Ising network of seven spins with a mode that stretches two bonds

With Pauli matrices X, Y, Z, and no cut-off on the quanta, whose energy is the unit,
H = h + a†a + gV(a + a†), g = 1,
h = X₁ + X₂ + X₃ + X₄ + X₅ + X₆ + X₇ + Z₁Z₂ + Z₂Z₃ + Z₃Z₄ + Z₃Z₅ + Z₄Z₅ + Z₅Z₆ + Z₅Z₇,
V = Z₁Z₂ + Z₃Z₅.
Enclose the lowest energy E.

Bounds are rounded outwards (lower ones down, upper ones up). Gaps come from the printed numbers.

h has the lowest level −8.514. With |A|² = A†A, dropping |a + gV|² leaves h − V² ≥ −11.561, where
V² = 2 + 2Z₁Z₂Z₃Z₅.
The bound ignores the commutators
C = [h, V] = −2i(Y₁Z₂ + Z₁Y₂ + Y₃Z₅ + Z₃Y₅),
D = [V, C] = −4(X₁ + X₂ + X₃ + X₅),
C†C = 16 + 8(X₁X₂ + X₃X₅) + 8(Y₁Z₂Y₃Z₅ + Y₁Z₂Z₃Y₅ + Z₁Y₂Y₃Z₅ + Z₁Y₂Z₃Y₅).

Eigenstates have ⟨[H, Va]⟩ = ⟨(C − V)a − gV²⟩ = 0. Adding cg times this and its adjoint turns the square into |a + g(1 − c)V − gcC|², and leaves h − g²[(1 + c²)V² − c(1 − c)D + c²C†C]. Its lowest level, a lower bound on E for any c, is at least −11.392 at c = 0.03, −11.325 at 0.05, −11.311 at 0.1, −11.524 at 0.15 and −12.042 at 0.2 (near the best of eleven values tried, 90 ms in all). For c = 0.1 the operator is
h − 1.01V² + 0.09D − 0.01C†C = −2.18 + 0.64(X₁ + X₂ + X₃ + X₅) + X₄ + X₆ + X₇ − 0.08(X₁X₂ + X₃X₅) + Z₁Z₂ + Z₂Z₃ + Z₃Z₄ + Z₃Z₅ + Z₄Z₅ + Z₅Z₆ + Z₅Z₇ − 0.08(Y₁Z₂Y₃Z₅ + Y₁Z₂Z₃Y₅ + Z₁Y₂Y₃Z₅ + Z₁Y₂Z₃Y₅) − 2.02Z₁Z₂Z₃Z₅.

The adiabatic bound works with the coordinate q = (a + a†)/2 instead. The zero-point energy of an oscillator of frequency κ gives a†a ≥ (1 − κ²)q² − (1 − κ)/2, and what is left can be minimized at each q. The lowest level of h + 2qV is concave in q, so it lies above its chords, and its slope is at most 4 in size. At q = −2.4, −2, …, 2.4 it is at least −14.11, −12.609, −11.165, −9.838, −8.777, −8.255, −8.514, −9.47, −10.765, −12.196, −13.691, −15.218, −16.765. With κ = 0.05 the worst piece is −7.583 − 3.8175q + 0.9975q² − 0.475, at q ≈ 1.914, so E ≥ −11.711. A finer and wider grid gives −11.708 at κ = 0.05, and a coherent state at q = 1.9 gives E ≤ −11.223.

Ritz gives −9.377 with 1 quantum, −10.010 with 2, −10.746 with 4, −11.197 with 8 and −11.2405517 with 16. From below, E ≥ x if every 128×128 pivot Fₙ = h + n − x − (n + 1)g²VFₙ₊₁⁻¹V is positive, where a completed square shows Fₙ ≥ n/2 for large n. With that and Ritz at 34 quanta, E is in [−11.2405572, −11.2405571] (0.8 s). Relative to the shift from h's level (≈ 2.73) the gaps are 12% (square), 2.6% (commutator) and 17% (adiabatic).

uncertified means | h | V² | D | C†C
lowest level at c = 0 | −8.04 | 3.52 | 7.14 | 18.90
at c = 0.1 | −7.58 | 3.82 | 3.70 | 20.32
Ritz state, with ⟨a†a⟩ ≈ 3.6 | −7.57 | 3.82 | 3.70 | 20.21

As g varies, with the lower bounds on the left:
g | square | commutator (c) | adiabatic (κ) | E | coherent state
0.25 | −8.665 | −8.610 (0.15) | −8.778 (0.7) | [−8.588, −8.587] | −8.563
0.5 | −9.156 | −8.968 (0.15) | −9.235 (0.35) | [−8.897, −8.896] | −8.834
0.75 | −10.090 | −9.807 (0.1) | −10.159 (0.15) | [−9.730, −9.729] | −9.690
1 | −11.561 | −11.311 (0.1) | −11.708 (0.05) | [−11.241, −11.240] | −11.223
1.5 | −16.220 | −16.060 (0.05) | −16.524 (0.05) | [−16.031, −16.030] | −16.025
2 | −23.062 | −22.964 (0.03) | −23.445 (0) | [−22.947, −22.946] | −22.944